Young-diagram inequalities for an SU(3) strip with four sites, one triangle, one square and one pendant site per cell

For each n ∈ ℤ, the sites aₙ, bₙ, cₙ and dₙ have three states (colours), P swaps two sites, and

H = Σₙ [2 [P(aₙ, bₙ) + P(bₙ, aₙ₊₁) + P(aₙ, cₙ) + P(cₙ, aₙ₊₁) + P(cₙ, dₙ)] + 3 P(bₙ, bₙ₊₁)].

Bound the ground-state energy per cell, e, in exact rationals.

Bounds and percentage ranges are rounded outwards (lower ends down, upper ends up), but values after ≈ are rounded to the nearest. The gap and percentages come from the printed bounds.

Averaged over n, let x = ⟨P(aₙ, bₙ) + P(bₙ, aₙ₊₁)⟩/2, y = ⟨P(aₙ, cₙ) + P(cₙ, aₙ₊₁)⟩/2, z = ⟨P(bₙ, bₙ₊₁)⟩ and u = ⟨P(cₙ, dₙ)⟩, so that e = 4x + 4y + 3z + 2u. A block here is two groups of sites, with one coupling inside each and one between them. The sum P(A) of all swaps in a group equals Σ(column − row) over the boxes of its Young diagram, which has at most three rows and is written by row lengths. The swaps across are P(A; B) = P(A ∪ B) − P(A) − P(B), and α⊗β → γ gives the diagrams of A, B and A ∪ B. A block's lowest level, averaged over its images under the lattice's symmetries, is a linear inequality on the means, and a linear program combines these.

Single bonds give x ≥ −1, y ≥ −1, z ≥ −1 and u ≥ −1, so e ≥ −4 − 4 − 3 − 2 = −13. Such blocks of three gain nothing in x, y, z and u alone.

Blocks of four sites:
- P(a₁, a₂; b₁, c₁) is least for [11]⊗[2] → [211], at −2 + 1 − 1 = −2, tied with [2]⊗[11] → [211] and [2]⊗[2] → [22], so x + y ≥ −1 (the last optimum had −2).
- P(b₁, a₂, b₃; b₂) is least for [21]⊗[1] → [211], at −2 − 0 = −2, so x + 2z ≥ −2 (was −3).
- P(a₁, d₁, a₂; c₁) is least for [21]⊗[1] → [211], at −2 − 0 = −2, so 2y + u ≥ −2 (was −3).
Then e = (5/2)(x + y) + (3/2)(x + 2z) + (3/4)(2y + u) + (5/4)u ≥ −5/2 − 3 − 3/2 − 5/4 = −33/4 = −8.25. An optimal point is x = −1/2, y = −1/2, z = −3/4, u = −1.

Blocks of five sites:
- P(b₁, a₂, a₃, b₃; b₂) is least for [22]⊗[1] → [221], at −2 − 0 = −2, tied with [31]⊗[1] → [311], so x + z ≥ −1 (was −5/4).
Then e = (x + y) + 3(x + z) + (3/2)(2y + u) + (1/2)u ≥ −1 − 3 − 3 − 1/2 = −15/2 = −7.5. An optimal point is x = −1/2, y = −1/2, z = −1/2, u = −1. Such blocks of six gain nothing in x, y, z and u alone.

All two-group blocks of up to six among nine consecutive sites (ordered a₁, b₁, c₁, d₁, a₂, …), with 23 unknowns, stay at −15/2.

From above, take products of antisymmetrized blocks. A swap is −1 inside one, and between blocks its mean is the chance of equal colours. Periods of 1, 2 and 3 cells were searched.
- Single sites, repeated every two cells: give colour 1 to a₁, d₁, a₂, d₂, colour 2 to b₁, c₁, c₂ and colour 3 to b₂. Then x = 0, y = 0, z = 0 and u = 0, so e ≤ 0.
- Pairs, repeated every two cells: antisymmetrize b₁b₂ in colours {1, 2}, c₁d₁ in colours {1, 2} and c₂d₂ in colours {1, 2}; give colour 3 to a₁, a₂. Then x = 0, y = 0, z = (−1 + 1/2)/2 = −1/4 and u = −1, so e ≤ −11/4 = −2.75.
- Up to three sites, repeated every two cells: antisymmetrize b₁a₂b₂ in a singlet, c₁d₁ in colours {1, 2} and c₂d₂a₃ in a singlet. Then x = (2×1/3 − 2×1)/4 = −1/3, y = (3×1/3 − 1)/4 = 0, z = (−1 + 1/3)/2 = −1/3 and u = −1, so e ≤ −13/3 ≈ −4.3333.

Numerically, weighted clusters of 9 sites certify e ≥ −6.874 (0.5 s for the best cluster tried), and a matrix-product state of bond dimension 32 certifies e ≤ −6.031 (3 s). The gap between the rational bounds −15/2 and −13/3 is 3.17, about 31% of the best upper bound's depth below the infinite-temperature energy of 13/3. By the numerical bounds, the rational lower bound's own error is 19 to 47% of that gap.

The matrix-product state has x = −0.412, y = −0.336, z = −0.412 and u = −0.902 (uncertified).

With coupling J on the x, y and u bonds, e = 2Jx + 2Jy + 3z + Ju. The inequalities above give:

J | optimal x, y, z, u | e ≥
0 to 3/2 | 0, −1/2, −1, −1 | −3 − 2J
3/2 to 12 | −1/2, −1/2, −1/2, −1 | −3/2 − 3J